Proving Temple's hypothesis for ¹Σ⁺, ³Σ⁺ and ³Π in He₃H₂⁶⁺ (line, R = 1.5 bohr)

Two electrons move in the continuum around fixed nuclei: He(1), H(1), He(2), He(3) and H(2) lie on a line in that order, with spacing R, where R = 1.5. In atomic units Ĥ = h₁ + h₂ + 1/r₁₂, with h = −∇²/2 − 2/r_He(1) − 1/r_H(1) − 2/r_He(2) − 2/r_He(3) − 1/r_H(2). Energies omit the nuclear repulsion, 3·2/1.5 + 4/1.5 + 2·2/3 + 4/3 + 1/4.5 + 4/4.5 + 2/6 ≈ 10.778. The point group is C∞v, of whose rotations about the z axis only multiples of 45° are used to sort the states. In each of the sectors ¹Σ⁺ (totally symmetric), ³Σ⁺ and ³Π (transforming like x), the levels are E₀ ≤ E₁ ≤ …, with each multiplet counted once. How much repulsion must a bound on E₁ keep for Temple's inequality to bound E₀?

Bounds are rounded outwards (lower ones and ρ down, upper ones up). Gaps and widths come from the printed numbers, and the gaps are rounded up.

For a normalized ψ of K symmetrized correlated Gaussians, λ = ⟨Ĥ⟩ is an upper bound and r = (Ĥ − λ)ψ is the residual. If λ < ρ ≤ E₁, then (Ĥ − E₀)(Ĥ − ρ) ≥ 0, which gives Temple's E₀ ≥ λ − ‖r‖²/(ρ − λ). Even with half its kinetic energy, h is certified to stay above −8.7. So with T the electrons' kinetic energy and any s > 0, Ĥ + c ≥ (T + s)/2 for c = 17.4 + s/2. Dividing the product by Ĥ + c discounts the residual's short wavelengths, and gives the weighted bound E₀ ≥ λ − μ(ρ + c)/(ρ − λ) for a certified μ ≥ 2⟨r|(T + s)⁻¹|r⟩. Both norms are rounded up far enough to cover the rounding of λ.

The states of h below −1.5 are counted by the eigenvalues above 1 of its Birman–Schwinger kernel. Expanding that in 3250 Sturmians, with a bound on the rest, shows that eigenvalue number 25 is at most 0.993, so there are only 24: 10×σ + 5×π + 2×δ. Gaussian orbitals |i⟩ approximate those, and 3×σ + π more allow for correlation. Bounds on their residuals prove h ≥ Σ eᵢ|i⟩⟨i| − 1.5(1 − P), where P projects on all 29. These are the main ones used below, with their radius about the centre of charge, their mean inverse distance from each kind of centre (which shows where they sit) and their e:

orbital | √⟨r²⟩ | ⟨1/r_He(1)⟩ | ⟨1/r_H(1)⟩ | ⟨1/r_He(2)⟩ | ⟨1/r_He(3)⟩ | ⟨1/r_H(2)⟩ | e
1σ | 1.21 | 0.30 | 0.55 | 1.61 | 1.16 | 0.43 | −5.177
2σ | 1.67 | 0.33 | 0.58 | 1.09 | 1.51 | 0.55 | −4.446
3σ | 2.59 | 1.70 | 0.83 | 0.48 | 0.33 | 0.21 | −4.055
4σ | 2.09 | 0.88 | 1.11 | 0.72 | 0.45 | 0.33 | −3.196
1π | 1.8 | 0.30 | 0.49 | 0.73 | 0.61 | 0.36 | −2.918
5σ | 3.0 | 0.26 | 0.35 | 0.51 | 0.77 | 1.16 | −2.676
2π | 2.4 | 0.43 | 0.55 | 0.48 | 0.48 | 0.34 | −2.432
6σ | 2.3 | 0.28 | 0.44 | 0.63 | 0.56 | 0.33 | −2.412
3π | 2.9 | 0.45 | 0.44 | 0.46 | 0.43 | 0.36 | −2.047
5π | 3.5 | 0.33 | 0.40 | 0.37 | 0.35 | 0.36 | −1.594

Without repulsion a configuration has its bare energy, the sum of its e. A state with an electron outside P is only known to lie above −5.177 − 1.5 = −6.677, a ceiling on every bound from these orbitals. Bazley's projection restores part of the repulsion: by Cauchy–Schwarz, 1/r₁₂ is at least the operator that is (Q r₁₂ Q)⁻¹ on a set Q of configurations and 0 elsewhere, so that replacement lowers every level. A bound is set either by an eigenvalue of the matrix inside Q or by something left outside. Q starts from the lowest two configurations. Each later step adds the lowest one outside if that holds the bound down, and otherwise the one that gains most at that step. The first few give a certificate: with their bare energies D on a diagonal and a rounded matrix M ≥ Q r₁₂ Q, completing squares in D + M⁻¹ − x leaves as many negative ones as there are eigenvalues below x. That is done with the exact M⁻¹ and shown rounded, without terms under 0.0005, and rounding M and x can leave it a little below the table's row for the same configurations. The conclusions use each table's last row, and not these short certificates. Each table also shows how far below λ the two bounds on E₀ fall with that ρ, rounded up.

¹Σ⁺ has 13·14/2 (σ⊗σ) + 6·7/2 (π⊗π) + 2·3/2 (δ⊗δ) = 115 configurations. With K = 256 (29 s), λ = −9.418090, ‖r‖² = 0.237, s = 5, c = 19.9 and μ = 3.56×10⁻⁵.

added to Q | its bare energy | ρ set by | ρ | ρ − λ | Temple gap | weighted gap
nothing |  | 1σ 2σ | −9.623 | −0.204910 | no bound | no bound
(1σ)² | −5.177 − 5.177 = −10.354 | Q's matrix | −9.565 | −0.146910 | no bound | no bound
1σ 2σ | −5.177 − 4.446 = −9.623 | 1σ 3σ | −9.232 | 0.186090 | 1.28 | 0.002041
1σ 3σ | −5.177 − 4.055 = −9.232 | Q's matrix | −8.959 | 0.459090 | 0.517 | 0.000849
2σ 3σ | −4.446 − 4.055 = −8.501 | Q's matrix | −8.952 | 0.466090 | 0.509 | 0.000837
1σ 4σ | −5.177 − 3.196 = −8.373 | Q's matrix | −8.945 | 0.473090 | 0.501 | 0.000825
2σ 6σ | −4.446 − 2.412 = −6.858 | Q's matrix | −8.944 | 0.474090 | 0.500 | 0.000823
all 115 |  | Q's matrix | −8.936 | 0.482090 | 0.492 | 0.000810

In this order it takes two configurations to lift ρ above λ. For the first three, with x = −8.96:

rows of M | rows of M⁻¹, to four decimals | diagonal of D + M⁻¹ − x
1.268  −0.078  −0.194 | 0.8021  0.0726  0.0586 | −0.5919
−0.078  1.188  −0.404 | 0.0726  0.8866  0.1179 | 0.2236
−0.194  −0.404  3.157 | 0.0586  0.1179  0.3354 | 0.0634

The quadratic form is about −0.592(v₁ − 0.123v₂ − 0.099v₃)² + 0.233(v₂ + 0.538v₃)² + 0.0019v₃². Outside Q nothing is below (2σ)² at −8.892, so E₁ ≥ −8.96, against the table's −8.959.

³Σ⁺ has 13·12/2 (σ⊗σ) + 6·5/2 (π⊗π) + 2·1/2 (δ⊗δ) = 94 configurations. With K = 256 (29 s), λ = −9.05512, ‖r‖² = 0.339, s = 5, c = 19.9 and μ = 5.73×10⁻⁵.

added to Q | its bare energy | ρ set by | ρ | ρ − λ | Temple gap | weighted gap
nothing |  | 1σ 3σ | −9.232 | −0.17688 | no bound | no bound
1σ 2σ | −5.177 − 4.446 = −9.623 | Q's matrix | −9.103 | −0.04788 | no bound | no bound
1σ 3σ | −5.177 − 4.055 = −9.232 | Q's matrix | −8.900 | 0.15512 | 2.19 | 0.00407
1σ 4σ | −5.177 − 3.196 = −8.373 | Q's matrix | −8.892 | 0.16312 | 2.08 | 0.00387
2σ 3σ | −4.446 − 4.055 = −8.501 | Q's matrix | −8.889 | 0.16612 | 2.05 | 0.00380
1σ 5σ | −5.177 − 2.676 = −7.853 | Q's matrix | −8.885 | 0.17012 | 2.00 | 0.00372
2σ 4σ | −4.446 − 3.196 = −7.642 | Q's matrix | −8.883 | 0.17212 | 1.97 | 0.00367
all 94 |  | Q's matrix | −8.875 | 0.18012 | 1.89 | 0.00351

In this order it takes two configurations to lift ρ above λ. For the first three, with x = −8.893:

rows of M | rows of M⁻¹, to four decimals | diagonal of D + M⁻¹ − x
1.922  −0.315  −0.003 | 0.5292  0.0545  0.0131 | −0.2008
−0.315  3.194  −0.561 | 0.0545  0.3318  0.0758 | −0.0072
−0.003  −0.561  2.459 | 0.0131  0.0758  0.4240 | 0.9440

The quadratic form is about 0.944(v₃ + 0.014v₁ + 0.080v₂)² − 0.201(v₁ − 0.266v₂)² + 0.0009v₂². Outside Q nothing is below 2σ 3σ at −8.501, so E₁ ≥ −8.893, against the table's −8.892.

³Π has 13·6 (σ⊗π) + 6·2 (π⊗δ) = 90 configurations. With K = 256 (53 s), λ = −7.52120, ‖r‖² = 0.153, s = 5, c = 19.9 and μ = 6.11×10⁻⁵. This ψ also reaches ³Φ, which Bazley's bound puts above −6.677.

added to Q | its bare energy | ρ set by | ρ | ρ − λ | Temple gap | weighted gap
nothing |  | 1σ 2π | −7.609 | −0.08780 | no bound | no bound
1σ 1π | −5.177 − 2.918 = −8.095 | Q's matrix | −7.581 | −0.05980 | no bound | no bound
1σ 2π | −5.177 − 2.432 = −7.609 | 2σ 1π | −7.364 | 0.15720 | 0.974 | 0.00488
2σ 1π | −4.446 − 2.918 = −7.364 | 1σ 3π | −7.224 | 0.29720 | 0.515 | 0.00261
1σ 3π | −5.177 − 2.047 = −7.224 | Q's matrix | −7.218 | 0.30320 | 0.505 | 0.00256
1σ 5π | −5.177 − 1.594 = −6.771 | Q's matrix | −7.211 | 0.31020 | 0.494 | 0.00250
2σ 3π | −4.446 − 2.047 = −6.493 | Q's matrix | −7.207 | 0.31420 | 0.487 | 0.00247
all 90 |  | Q's matrix | −7.195 | 0.32620 | 0.470 | 0.00238

In this order it takes two configurations to lift ρ above λ. For the first three, with x = −7.218:

rows of M | rows of M⁻¹, to four decimals | diagonal of D + M⁻¹ − x
1.945  −0.187  0.090 | 0.5184  0.0359  −0.0182 | −0.3586
−0.187  2.585  −0.235 | 0.0359  0.3933  0.0424 | 0.0023
0.090  −0.235  2.106 | −0.0182  0.0424  0.4803 | 0.3343

The quadratic form is about −0.359(v₁ − 0.100v₂ + 0.051v₃)² + 0.335(v₃ + 0.121v₂)² + 0.0010v₂². Outside Q nothing is below 1σ 3π at −7.224, so E₁ ≥ −7.224.

Below, E₀ is enclosed by λ and the smallest gap. Separate Ritz calculations bound E₁ from above. The width of E₀'s enclosure is given relative to the ionization energy (the ion's ground energy, from a separate trial function, less this level's upper bound: −5.171 + 9.418 = 4.247 for ¹Σ⁺, −5.171 + 9.055 = 3.884 for ³Σ⁺, −5.171 + 7.521 = 2.350 for ³Π).

sector | leading configurations of E₀ → E₁ (uncertified) | E₀ | width | E₁ | E₁ − E₀
¹Σ⁺ | (1σ)² (91%) → 1σ 3σ (79%) | [−9.418900, −9.418090] | 0.019% | [−8.936, −8.919] | [0.482, 0.500]
³Σ⁺ | 1σ 2σ (87%) → 1σ 3σ (86%) | [−9.05863, −9.05512] | 0.090% | [−8.875, −8.858] | [0.180, 0.201]
³Π | 1σ 1π (95%) → 1σ 2π (91%) | [−7.52358, −7.52120] | 0.10% | [−7.195, −7.171] | [0.326, 0.353]

The second Ritz value of ψ's Gaussians, −7.166 in ³Π, is above E₁ and would be a false ρ. The lowest triplet is ³Σ⁺, as the same methods give ³Π ≥ −7.52358, ³Δ ≥ −6.751 and at least −6.677 in every other sector.